A sum of squares for a multi-spin Ising model in a transverse field on an infinite chain with third-neighbour bonds

Each site has a spin ½ with Pauli matrices X, Y, Z, and a string is a product of these. H is the sum of h over all shifts of the site numbers. Enclose the ground-state energy per site, e₀, for
  (a) h = −2Z₁Z₂Z₃Z₄ − 2Z₁Z₂Z₄Z₅ − 3X₁
  (b) h = −2Z₁Z₂Z₃Z₄ − Z₁Z₂Z₄Z₅ − 4X₁

Bounds are rounded outwards (lower ones down, upper ones up). Unless stated otherwise, percentages come from the rounded numbers as printed.

(a) Giving each term its own lowest eigenvalue, e₀ ≥ −7. The aim is to write the energy as a constant plus squares A†A, whose means cannot be negative. H is unchanged by shifts. Average the ground state over them, and write ≃ between operators that then have equal means. In A†A, two strings with real coefficients leave a cross term only if they commute, and a relative factor i reverses that. Take
  A₁ = 2X₃ + 2X₄ − 3X₆ + 4iZ₂Y₃Z₄Z₅ + 6iZ₁Z₂Y₄Z₅ − 4iZ₂Z₃Y₄Z₅
    A₁†A₁ = 85 − 24X₃X₄ − 12X₃X₆ − 12X₄X₆ − 24Z₁Z₂Z₄Z₅ − 48Z₁Z₃ ≃ 85 − 24X₁X₂ − 12X₁X₄ − 12X₁X₃ − 24Z₁Z₂Z₄Z₅ − 48Z₁Z₃
  A₂ = 12 − 6Z₁Z₂Z₃Z₄ − 5Z₁Z₂Z₄Z₅ − 3X₁ − 4X₂ − 2X₄
    A₂² = 234 − 144Z₁Z₂Z₃Z₄ − 120Z₁Z₂Z₄Z₅ − 72X₁ − 96X₂ − 48X₄ + 60Z₃Z₅ + 24X₁X₂ + 12X₁X₄ + 16X₂X₄ ≃ 234 − 144Z₁Z₂Z₃Z₄ − 120Z₁Z₂Z₄Z₅ − 216X₁ + 60Z₁Z₃ + 24X₁X₂ + 12X₁X₄ + 16X₁X₃
Let W = A₁†A₁ + A₂², and compare it with the energy term by term:
operator | coefficient in W | in 72h
Z₁Z₂Z₃Z₄ | −144 | −144
Z₁Z₂Z₄Z₅ | −24 − 120 = −144 | −144
X₁ | −216 | −216
X₁X₂ | −24 + 24 = 0 | 0
X₁X₄ | −12 + 12 = 0 | 0
X₁X₃ | −12 + 16 = 4 | 0
Z₁Z₃ | −48 + 60 = 12 | 0
1 | 85 + 234 = 319 | 0
So 72h ≃ W − 319 − 4X₁X₃ − 12Z₁Z₃. As ⟨W⟩ ≥ 0 and no string's mean exceeds 1 in size, e₀ ≥ (−319 − 4 − 12)/72 = −335/72 ≥ −4.6528.

For an upper bound, take these blocks side by side (unnormalized, with Z = 1 on ↑), repeated every two sites:
  |↑⟩ + 7|↓⟩ on site 1, with ⟨X₁⟩ = 7/25, ⟨Z₁⟩ = −24/25
  7|↑⟩ + |↓⟩ on site 2, with ⟨X₂⟩ = 7/25, ⟨Z₂⟩ = 24/25
A term's mean is the product of its parts' means in the blocks. The terms of h and of its shift by 1 give e₀ ≤ [−2·(−24/25)·(24/25)·(−24/25)·(24/25) − 2·(−24/25)·(24/25)·(24/25)·(−24/25) − 3·(7/25) − 2·(24/25)·(−24/25)·(24/25)·(−24/25) − 2·(24/25)·(−24/25)·(−24/25)·(24/25) − 3·(7/25)]/2 ≤ −4.2373.

Hence −4.6528 ≤ e₀ ≤ −4.2373, a gap of 9.8% of the trial energy's depth below the spectrum's mean (at 0). A ring of 12 sites gives −4.298 (uncertified). Of the unrounded lower bound's slack in that ring, in shares rounded to add up, the squares in turn hold 54%, 29%, and the leftover terms 17%.

(b) Term by term, e₀ ≥ −7. Average as before. Take
  A₁ = 10 − Z₁Z₂Z₃Z₄ − 2Z₁Z₂Z₄Z₅ − 2Z₂Z₃Z₄Z₅ − 3X₂ − 6X₄ − Z₂Z₄ − 2iZ₃Z₄Z₅Y₆
    A₁†A₁ = 159 − 20Z₁Z₂Z₃Z₄ − 40Z₁Z₂Z₄Z₅ − 40Z₂Z₃Z₄Z₅ − 60X₂ − 120X₄ − 20Z₂Z₄ + 8Z₃Z₅ + 8Z₁Z₅ + 10Z₁Z₃ + 36X₂X₄ + 24Z₃Y₄Z₅Y₆ ≃ 159 − 60Z₁Z₂Z₃Z₄ − 40Z₁Z₂Z₄Z₅ − 180X₁ − 2Z₁Z₃ + 8Z₁Z₅ + 36X₁X₃ + 24Z₁Y₂Z₃Y₄
  A₂ = 6X₃ − 5X₅ + 3iZ₂Y₃Z₄Z₅ − iZ₁Z₂Z₄Y₅ − 2iZ₂Z₃Z₄Y₅
    A₂†A₂ = 75 − 72X₃X₅ − 56Z₂Z₃Z₄Z₅ − 54Z₂Y₃Z₄Y₅ − 10Z₁Z₂Z₄Z₅ + 4Z₁Z₃ ≃ 75 − 72X₁X₃ − 56Z₁Z₂Z₃Z₄ − 54Z₁Y₂Z₃Y₄ − 10Z₁Z₂Z₄Z₅ + 4Z₁Z₃
Let W = 2A₁†A₁ + A₂†A₂:
operator | in W | in 90h
Z₁Z₂Z₃Z₄ | 2·(−60) − 56 = −176 | −180
Z₁Z₂Z₄Z₅ | 2·(−40) − 10 = −90 | −90
X₁ | 2·(−180) = −360 | −360
Z₁Z₃ | 2·(−2) + 4 = 0 | 0
Z₁Z₅ | 2·8 = 16 | 0
X₁X₃ | 2·36 − 72 = 0 | 0
Z₁Y₂Z₃Y₄ | 2·24 − 54 = −6 | 0
1 | 2·159 + 75 = 393 | 0
So 90h ≃ W − 393 − 4Z₁Z₂Z₃Z₄ − 16Z₁Z₅ + 6Z₁Y₂Z₃Y₄. Thus e₀ ≥ (−393 − 4 − 16 − 6)/90 = −419/90 ≥ −4.6556.

For an upper bound, take the state with X₁ = X₂ = 1, repeated every two sites. Only products of the fixed strings have nonzero means, so ⟨Z₁Z₂Z₃Z₄⟩ = ⟨Z₁Z₂Z₄Z₅⟩ = ⟨Z₂Z₃Z₄Z₅⟩ = ⟨Z₂Z₃Z₅Z₆⟩ = 0. The terms of h and of its shift by 1 give e₀ ≤ [−4 − 4]/2 = −4.

Hence −4.6556 ≤ e₀ ≤ −4, a gap of 16% of the trial energy's depth below the spectrum's mean (at 0). A ring of 12 sites gives −4.185. The squares hold 34%, 13%, and the leftover terms 53%.